A lower bound worked in full for triplet difluorocarbene (CF₂) with C–F1 at 1.9 Å, (4e, 4o)

The model geometry, chosen for the triplet, is C2v, with these bond lengths in Å: each C–F 1.31. Angle: F1–C–F2 120°. From there C–F1 is set to 1.9 Å, the pieces moving rigidly. H is the Coulomb Hamiltonian of 4 electrons in the 4 natural orbitals of a ³A″ CASSCF/cc-pVDZ solution, with 10 inner orbitals (8 a′, 2 a″) kept full.

Orbitals (Cs labels; main atomic weights):
1 (a′): σ(C–F1); C 2s 43%, F1 2p 39%
2 (a′): σ*(C–F1); F1 2p 45%, C 2s 28%
3 (a″): C 2pπ
4 (a′): σ*(C–F1); C 2p 72%, F1 2p 16%

With E_pq = Σ_σ a†_pσ a_qσ, and leaving out the constant energy of the nuclei and inner orbitals, H = Σ h_pq E_pq + ½ Σ (pq|rs)(E_pq E_rs − δ_qr E_ps). The integrals below, rounded to whole millihartrees (mEh), define this finite model, whose lower bounds say nothing about the continuum. Those not related to them by permutation symmetry are zero.
h₁₁ = −2022, h₂₂ = −1777, h₃₃ = −1678, h₄₄ = −1628, h₁₂ = 61, h₁₄ = −86, h₂₄ = −7
(11|11) = 532, (22|22) = 527, (33|33) = 595, (44|44) = 578, (11|22) = 493, (11|33) = 454, (11|44) = 524, (22|33) = 422, (22|44) = 496, (33|44) = 496
(12|12) = 178, (13|13) = 58, (14|14) = 106, (23|23) = 45, (24|24) = 140, (34|34) = 25
(11|12) = 19, (11|14) = 24, (11|24) = −48, (12|14) = −64, (12|22) = 37, (12|24) = −142, (12|33) = −120, (12|44) = −5, (13|23) = −46, (13|34) = 11, (14|22) = −55, (14|24) = 42, (14|33) = 65, (14|44) = 38, (22|24) = −46, (23|34) = 5, (24|33) = 77, (24|44) = −10

Enclose its lowest triplet energy E by a trial state and a certificate short enough to check.

Energy bounds are rounded outwards (lower ones down, upper ones up), and floors on eigenvalues and the certificate's constant are rounded down. Gaps come from the printed energies.

The determinant Φ with occupations |2110⟩ and parallel open spins has E₀ = 2h₁₁ + h₂₂ + h₃₃ + (11|11) + 2(11|22) + 2(11|33) + (22|33) − (12|12) − (13|13) − (23|23) = −4932. These orthogonal functions have its spin:
E₂₁E₄₂Φ, with squared norm 2 and coupling to Φ −h₁₄ − (11|14) + 2(12|24) + (13|34) − (14|22) − (14|33) = −221
E₄₁²Φ/2, with coupling to Φ (14|14) = 106, lies −2h₁₁ + 2h₄₄ − (11|11) + (44|44) − 2(11|22) − 2(11|33) + 2(22|44) + 2(33|44) + (12|12) + (13|13) − (24|24) − (34|34) = 995 above it
E₂₁E₄₁Φ, with coupling to Φ (12|14) = −64
E₄₃E₃₁Φ, with squared norm 2 and coupling to Φ h₁₄ + (11|14) + (13|34) + (14|22) + (14|33) = −41
E₄₁E₄₂Φ, with coupling to Φ (14|24) = 42
On Φ and these, H − E₀ has the lower triangle [0; −221, 1381; 106, 180, 995; −64, 50, 14, 721; −41, 47, 82, 88, 769; 42, −52, 65, 142, 66, 859]. The coefficients 1, 0.16, −0.13, 0.08, 0.05, −0.04 give E ≤ −4932 − 61.84/1.0811 ≤ −4989.20. Full CI, which is numerically exact, gives E ≤ −4997.985, so the correlation energy E₀ − E is 65.985 mEh.

On 4 electrons, H is a sum over pairs of K = (h + h′)/3 + v, where h and h′ act on the pair's two electrons and v is their repulsion. A triplet has on average 2 singlet and 4 triplet pairs. Each costs at least K's lowest eigenvalue for its spin (the D condition). The normalized pair 11 has 2×(−2022)/3 + 532 = −816.0, and 12 has (−2022 − 1777)/3 + 493 ± 178. Here are K's blocks, as rounded lower triangles, each with a floor on its eigenvalues that was proved by exact elimination.
Singlet 11, 12, 14, 22, 24, 33, 44: [−816.0; 55.6, −595.3; −6.6, −114.3, −586.7; 178.0, 81.1, −200.8, −657.7; −90.5, −225.7, 57.3, −68.4, −499.0; 58.0, −65.1, 15.6, 45.0, 7.1, −523.7; 106.0, 59.4, 13.2, 140.0, −17.4, 25.0, −507.3] ≥ −971.4
Singlet 13, 23, 34: [−721.3; −145.7, −684.7; 47.3, 79.7, −581.0] ≥ −876.5
Triplet 12, 14, 24: [−951.3; 13.7, −798.7; −58.3, −26.7, −779.0] ≥ −969.4
Triplet 13, 23, 34: [−837.3; −53.7, −774.7; −25.3, −69.7, −631.0] ≥ −881.9
So E ≥ −2×971.4 − 4×969.4 = −5820.4, a gap of 1246% of the correlation energy.

Holes give the Q condition. The full shell has the Fock elements F₁₁ = −2022 + 532 + 2×493 − 178 + 2×454 − 58 + 2×524 − 106 = 1110, F₂₂ = −1777 + 527 + 2×493 − 178 + 2×422 − 45 + 2×496 − 140 = 1209, F₃₃ = −1678 + 595 + 2×454 − 58 + 2×422 − 45 + 2×496 − 25 = 1533, F₄₄ = −1628 + 578 + 2×524 − 106 + 2×496 − 140 + 2×496 − 25 = 1711, F₁₂ = −129, F₁₄ = 127 and F₂₄ = 54, and the energy tr(h + F) = −1542. Its 4 holes have −F for h and the same repulsion, and form 2 singlet and 4 triplet pairs.
Singlet 11, 12, 14, 22, 24, 33, 44: [−208.0; 87.7, −102.0; −25.9, −130.0, −310.3; 178.0, 113.1, −200.8, −279.0; −90.5, −239.3, 80.0, −90.5, −337.3; 58.0, −65.1, 15.6, 45.0, 7.1, −427.0; 106.0, 59.4, −6.1, 140.0, −39.6, 25.0, −562.7] ≥ −642.8
Singlet 13, 23, 34: [−369.0; −123.0, −447.0; 33.7, 64.0, −560.3] ≥ −621.4
Triplet 12, 14, 24: [−458.0; −2.0, −522.3; −44.7, −4.0, −617.3] ≥ −629.2
Triplet 13, 23, 34: [−485.0; −31.0, −537.0; −11.7, −54.0, −610.3] ≥ −643.0
So E ≥ −1542 − 2×642.8 − 4×643.0 = −5399.6, a gap of 609%.

Subtracting squares first does better. Let γ_pq = ⟨E_pq⟩ and Γ_pq,rs = Σ_στ ⟨a†_pσ a†_qτ a_sτ a_rσ⟩ = Γ_qp,sr = Γ_rs,pq in a real state, so that ⟨H⟩ = Σ h_pq γ_pq + ½ Σ (pr|qs) Γ_pq,rs. ‖B‖² is ⟨B†B⟩ summed over any spin components, P†_pq = a†_p↑a†_q↓ + a†_q↑a†_p↓ (one term if p = q), and T†_pq creates a normalized triplet pair.
s₁ = ‖P†₁₂ − 0.33P†₂₄ − 0.32P†₃₃‖² = 2.3202 − γ₁₁ − 1.1089γ₂₂ − 0.1024γ₃₃ − 0.1089γ₄₄ + 0.66γ₁₄ + Γ₁₂,₁₂ + Γ₁₂,₂₁ + 0.1089Γ₂₄,₂₄ + 0.1089Γ₂₄,₄₂ + 0.0512Γ₃₃,₃₃ − 0.66Γ₁₂,₂₄ − 0.64Γ₁₂,₃₃ − 0.66Γ₁₂,₄₂ + 0.2112Γ₂₄,₃₃
s₂ = ‖P†₁₁ + 0.77P†₂₂ + 0.34P†₃₃ + 0.22P†₄₄‖² = 1.7569 − γ₁₁ − 0.5929γ₂₂ − 0.1156γ₃₃ − 0.0484γ₄₄ + 0.5Γ₁₁,₁₁ + 0.29645Γ₂₂,₂₂ + 0.0578Γ₃₃,₃₃ + 0.0242Γ₄₄,₄₄ + 0.77Γ₁₁,₂₂ + 0.34Γ₁₁,₃₃ + 0.22Γ₁₁,₄₄ + 0.2618Γ₂₂,₃₃ + 0.1694Γ₂₂,₄₄ + 0.0748Γ₃₃,₄₄
s₃ = ‖P†₁₁ + 0.54P†₁₂ − 0.31P†₂₄ + 0.22P†₄₄‖² = 1.8238 − 1.2916γ₁₁ − 0.3877γ₂₂ − 0.1445γ₄₄ − 1.08γ₁₂ + 0.3348γ₁₄ + 0.1364γ₂₄ + 0.5Γ₁₁,₁₁ + 0.2916Γ₁₂,₁₂ + 0.2916Γ₁₂,₂₁ + 0.0961Γ₂₄,₂₄ + 0.0961Γ₂₄,₄₂ + 0.0242Γ₄₄,₄₄ + 1.08Γ₁₁,₁₂ − 0.62Γ₁₁,₂₄ + 0.22Γ₁₁,₄₄ − 0.3348Γ₁₂,₂₄ − 0.3348Γ₁₂,₄₂ + 0.2376Γ₁₂,₄₄ − 0.1364Γ₂₄,₄₄
s₄ = ‖P†₂₂ + 0.93P†₁₂ − 0.91P†₁₄ − 0.37P†₂₄‖² = 4.6598 − 1.693γ₁₁ − 2.0018γ₂₂ − 0.965γ₄₄ − 2.5334γ₁₂ + 0.6882γ₁₄ + 2.4326γ₂₄ + 0.8649Γ₁₂,₁₂ + 0.8649Γ₁₂,₂₁ + 0.8281Γ₁₄,₁₄ + 0.8281Γ₁₄,₄₁ + 0.5Γ₂₂,₂₂ + 0.1369Γ₂₄,₂₄ + 0.1369Γ₂₄,₄₂ − 1.6926Γ₁₂,₁₄ + 1.86Γ₁₂,₂₂ − 0.6882Γ₁₂,₂₄ − 1.6926Γ₁₂,₄₁ − 0.6882Γ₁₂,₄₂ − 1.82Γ₁₄,₂₂ + 0.6734Γ₁₄,₂₄ + 0.6734Γ₁₄,₄₂ − 0.74Γ₂₂,₂₄
s₅ = ‖E₂₄ − 0.37E₂₁ + 0.34E₃₃ − 0.16E₁₁‖² = 0.1625γ₁₁ + 0.1156γ₃₃ + γ₄₄ − 0.74γ₁₄ + 0.0256Γ₁₁,₁₁ + 0.1369Γ₁₂,₂₁ − 0.1088Γ₁₃,₁₃ + Γ₂₄,₄₂ + 0.1156Γ₃₃,₃₃ + 0.1184Γ₁₁,₁₂ − 0.32Γ₁₂,₁₄ − 0.74Γ₁₂,₂₄ − 0.2516Γ₁₃,₂₃ + 0.68Γ₂₃,₄₃
s₆ = ‖P†₁₃ − 0.59P†₂₃ + 0.06P†₃₄‖² = 2.7034 − γ₁₁ − 0.3481γ₂₂ − 1.3517γ₃₃ − 0.0036γ₄₄ + 1.18γ₁₂ − 0.12γ₁₄ + 0.0708γ₂₄ + Γ₁₃,₁₃ + Γ₁₃,₃₁ + 0.3481Γ₂₃,₂₃ + 0.3481Γ₂₃,₃₂ + 0.0036Γ₃₄,₃₄ + 0.0036Γ₃₄,₄₃ − 1.18Γ₁₃,₂₃ − 1.18Γ₁₃,₃₂ + 0.12Γ₁₃,₃₄ + 0.12Γ₁₃,₄₃ − 0.0708Γ₂₃,₃₄ − 0.0708Γ₂₃,₄₃
s₇ = ‖T†₁₂ − 0.9T†₁₄ − 0.2T†₂₄‖² = 5.55 − 2.715γ₁₁ − 1.56γ₂₂ − 1.275γ₄₄ − 0.54γ₁₂ − 0.6γ₁₄ + 2.7γ₂₄ + 0.5Γ₁₂,₁₂ − 0.5Γ₁₂,₂₁ + 0.405Γ₁₄,₁₄ − 0.405Γ₁₄,₄₁ + 0.02Γ₂₄,₂₄ − 0.02Γ₂₄,₄₂ − 0.9Γ₁₂,₁₄ − 0.2Γ₁₂,₂₄ + 0.9Γ₁₂,₄₁ + 0.2Γ₁₂,₄₂ + 0.18Γ₁₄,₂₄ − 0.18Γ₁₄,₄₂
s₈ = ‖P†₁₄ − 0.68P†₂₂ − 0.39P†₁₁ − 0.09P†₄₄‖² = 2.6226 − 1.1521γ₁₁ − 0.4624γ₂₂ − 1.0081γ₄₄ + 0.96γ₁₄ + 0.07605Γ₁₁,₁₁ + Γ₁₄,₁₄ + Γ₁₄,₄₁ + 0.2312Γ₂₂,₂₂ + 0.00405Γ₄₄,₄₄ − 0.78Γ₁₁,₁₄ + 0.2652Γ₁₁,₂₂ + 0.0351Γ₁₁,₄₄ − 1.36Γ₁₄,₂₂ − 0.18Γ₁₄,₄₄ + 0.0612Γ₂₂,₄₄
s₉ = ‖E₂₃ − 0.92E₃₄ − 0.11E₃₁‖² = 0.0121γ₁₁ + γ₃₃ + 0.8464γ₄₄ + 0.2024γ₁₄ + 0.0121Γ₁₃,₃₁ + Γ₂₃,₃₂ + 0.8464Γ₃₄,₄₃ − 0.22Γ₁₂,₃₃ + 0.2024Γ₁₃,₃₄ − 1.84Γ₂₄,₃₃
s₁₀ = ‖P†₂₃ + 0.59P†₁₃ + 0.01P†₃₄‖² = 2.6964 − 0.3481γ₁₁ − γ₂₂ − 1.3482γ₃₃ − 0.0001γ₄₄ − 1.18γ₁₂ − 0.0118γ₁₄ − 0.02γ₂₄ + 0.3481Γ₁₃,₁₃ + 0.3481Γ₁₃,₃₁ + Γ₂₃,₂₃ + Γ₂₃,₃₂ + 0.0001Γ₃₄,₃₄ + 0.0001Γ₃₄,₄₃ + 1.18Γ₁₃,₂₃ + 1.18Γ₁₃,₃₂ + 0.0118Γ₁₃,₃₄ + 0.0118Γ₁₃,₄₃ + 0.02Γ₂₃,₃₄ + 0.02Γ₂₃,₄₃

In ⟨H⟩ − 102.1s₁ − 169s₂ − 136s₃ − 82s₄ − 57s₅ − 91.8s₆ − 28.2s₇ − 71s₈ − 37s₉ − 13.9s₁₀, these coefficients change:
constant: −2.3202×102.1 − 1.7569×169 − 1.8238×136 − 4.6598×82 − 2.7034×91.8 − 5.55×28.2 − 2.6226×71 − 2.6964×13.9 ≥ −1792.32
γ₁₁: −2022 + 102.1 + 169 + 1.2916×136 + 1.693×82 − 0.1625×57 + 91.8 + 2.715×28.2 + 1.1521×71 − 0.0121×37 + 0.3481×13.9 ≈ −1191.13
γ₂₂: −1777 + 1.1089×102.1 + 0.5929×169 + 0.3877×136 + 2.0018×82 + 0.3481×91.8 + 1.56×28.2 + 0.4624×71 + 13.9 ≈ −1224.03
γ₃₃: −1678 + 0.1024×102.1 + 0.1156×169 − 0.1156×57 + 1.3517×91.8 − 37 + 1.3482×13.9 ≈ −1548.77
γ₄₄: −1628 + 0.1089×102.1 + 0.0484×169 + 0.1445×136 + 0.965×82 − 57 + 0.0036×91.8 + 1.275×28.2 + 1.0081×71 − 0.8464×37 + 0.0001×13.9 ≈ −1490.37
γ₁₂: 122 + 1.08×136 + 2.5334×82 − 1.18×91.8 + 0.54×28.2 + 1.18×13.9 ≈ 399.92
γ₁₄: −172 − 0.66×102.1 − 0.3348×136 − 0.6882×82 + 0.74×57 + 0.12×91.8 + 0.6×28.2 − 0.96×71 − 0.2024×37 + 0.0118×13.9 ≈ −346.72
γ₂₄: −14 − 0.1364×136 − 2.4326×82 − 0.0708×91.8 − 2.7×28.2 + 0.02×13.9 ≈ −314.39
Γ₁₁,₁₁: 266 − 0.5×169 − 0.5×136 − 0.0256×57 − 0.07605×71 ≈ 106.64
Γ₁₂,₁₂: 493 − 102.1 − 0.2916×136 − 0.8649×82 − 0.5×28.2 ≈ 266.22
Γ₁₂,₂₁: 178 − 102.1 − 0.2916×136 − 0.8649×82 − 0.1369×57 + 0.5×28.2 ≈ −28.38
Γ₁₃,₁₃: 454 + 0.1088×57 − 91.8 − 0.3481×13.9 ≈ 363.56
Γ₁₃,₃₁: 58 − 91.8 − 0.0121×37 − 0.3481×13.9 ≈ −39.09
Γ₁₄,₁₄: 524 − 0.8281×82 − 0.405×28.2 − 71 ≈ 373.67
Γ₁₄,₄₁: 106 − 0.8281×82 + 0.405×28.2 − 71 ≈ −21.48
Γ₂₂,₂₂: 263.5 − 0.29645×169 − 0.5×82 − 0.2312×71 ≈ 155.98
Γ₂₃,₂₃: 422 − 0.3481×91.8 − 13.9 ≈ 376.14
Γ₂₃,₃₂: 45 − 0.3481×91.8 − 37 − 13.9 ≈ −37.86
Γ₂₄,₂₄: 496 − 0.1089×102.1 − 0.0961×136 − 0.1369×82 − 0.02×28.2 ≈ 460.02
Γ₂₄,₄₂: 140 − 0.1089×102.1 − 0.0961×136 − 0.1369×82 − 57 + 0.02×28.2 ≈ 48.15
Γ₃₃,₃₃: 297.5 − 0.0512×102.1 − 0.0578×169 − 0.1156×57 ≈ 275.92
Γ₃₄,₃₄: 496 − 0.0036×91.8 − 0.0001×13.9 ≈ 495.67
Γ₃₄,₄₃: 25 − 0.0036×91.8 − 0.8464×37 − 0.0001×13.9 ≈ −6.65
Γ₄₄,₄₄: 289 − 0.0242×169 − 0.0242×136 − 0.00405×71 ≈ 281.33
Γ₁₁,₁₂: 38 − 1.08×136 − 0.1184×57 ≈ −115.63
Γ₁₁,₁₄: 48 + 0.78×71 = 103.38
Γ₁₁,₂₂: 178 − 0.77×169 − 0.2652×71 ≈ 29.04
Γ₁₁,₂₄: −128 + 0.62×136 = −43.68
Γ₁₁,₃₃: 58 − 0.34×169 = 0.54
Γ₁₁,₄₄: 106 − 0.22×169 − 0.22×136 − 0.0351×71 ≈ 36.41
Γ₁₂,₁₄: −96 + 1.6926×82 + 0.32×57 + 0.9×28.2 ≈ 86.41
Γ₁₂,₂₂: 74 − 1.86×82 = −78.52
Γ₁₂,₂₄: −284 + 0.66×102.1 + 0.3348×136 + 0.6882×82 + 0.74×57 + 0.2×28.2 ≈ −66.83
Γ₁₂,₃₃: −92 + 0.64×102.1 + 0.22×37 ≈ −18.52
Γ₁₂,₄₁: −128 + 1.6926×82 − 0.9×28.2 ≈ −14.59
Γ₁₂,₄₂: −110 + 0.66×102.1 + 0.3348×136 + 0.6882×82 − 0.2×28.2 ≈ 53.71
Γ₁₂,₄₄: 84 − 0.2376×136 ≈ 51.69
Γ₁₃,₂₃: −240 + 0.2516×57 + 1.18×91.8 − 1.18×13.9 ≈ −133.74
Γ₁₃,₃₂: −92 + 1.18×91.8 − 1.18×13.9 ≈ −0.08
Γ₁₃,₃₄: 22 − 0.12×91.8 − 0.2024×37 − 0.0118×13.9 ≈ 3.33
Γ₁₃,₄₃: 130 − 0.12×91.8 − 0.0118×13.9 ≈ 118.82
Γ₁₄,₂₂: −284 + 1.82×82 + 1.36×71 = −38.2
Γ₁₄,₂₄: −10 − 0.6734×82 − 0.18×28.2 ≈ −70.29
Γ₁₄,₄₂: 84 − 0.6734×82 + 0.18×28.2 ≈ 33.86
Γ₁₄,₄₄: 76 + 0.18×71 = 88.78
Γ₂₂,₂₄: −92 + 0.74×82 = −31.32
Γ₂₂,₃₃: 45 − 0.2618×169 ≈ 0.76
Γ₂₂,₄₄: 140 − 0.1694×169 − 0.0612×71 ≈ 107.03
Γ₂₃,₃₄: 10 + 0.0708×91.8 − 0.02×13.9 ≈ 16.22
Γ₂₃,₄₃: 154 − 0.68×57 + 0.0708×91.8 − 0.02×13.9 ≈ 121.46
Γ₂₄,₃₃: 10 − 0.2112×102.1 + 1.84×37 ≈ 56.52
Γ₂₄,₄₄: −20 + 0.1364×136 ≈ −1.45
Γ₃₃,₄₄: 25 − 0.0748×169 ≈ 12.36
Sharing each, unrounded, among its equal moments gives new integrals, and a new K.
Singlet 11, 12, 14, 22, 24, 33, 44: [−580.80; 12.50, −567.21; −8.62, −16.48, −541.64; 29.04, 38.74, −27.01, −504.05; −30.89, −64.35, 48.44, −96.25, −396.63; 0.54, −13.09, 15.56, 0.76, 39.96, −480.68; 36.41, 36.55, −18.95, 107.03, −75.13, 12.36, −430.92] ≥ −590.68
Singlet 13, 23, 34: [−588.82; −0.25, −585.98; 3.29, 16.44, −524.03] ≥ −590.70
Triplet 12, 14, 24: [−510.45; −1.90, −498.68; −2.48, 14.58, −492.93] ≥ −510.85
Triplet 13, 23, 34: [−510.65; −0.18, −510.27; 0.04, −0.22, −510.73] ≥ −510.83
So E ≥ −1792.32 − 2×590.70 − 4×510.85 = −5017.12, a gap of 29%, and with the short trial state −5017.12 ≤ E ≤ −4989.20.

What each square buys, with the weights optimized afresh each time:
square | E ≥ with those up to it | E ≥ with all but it
s₁ | −5544 | −5151.9
s₂ | −5353 | −5218
s₃ | −5327 | −5148.2
s₄ | −5205 | −5257
s₅ | −5168.9 | −5095.5
s₆ | −5097.5 | −5131.4
s₇ | −5072.0 | −5052.6
s₈ | −5067.4 | −5070.8
s₉ | −5026.7 | −5053.3
s₁₀ | −5016.0 | −5026.7

A semidefinite program over all squares of aa, a†a† and a†a (DQG) certifies −5008.56 (a gap of 16%, in 0.04 s). Adding T1 and T2′, the sums of two squares of cubic operators whose three-electron terms cancel, gives −4997.987 (within 0.002 mEh).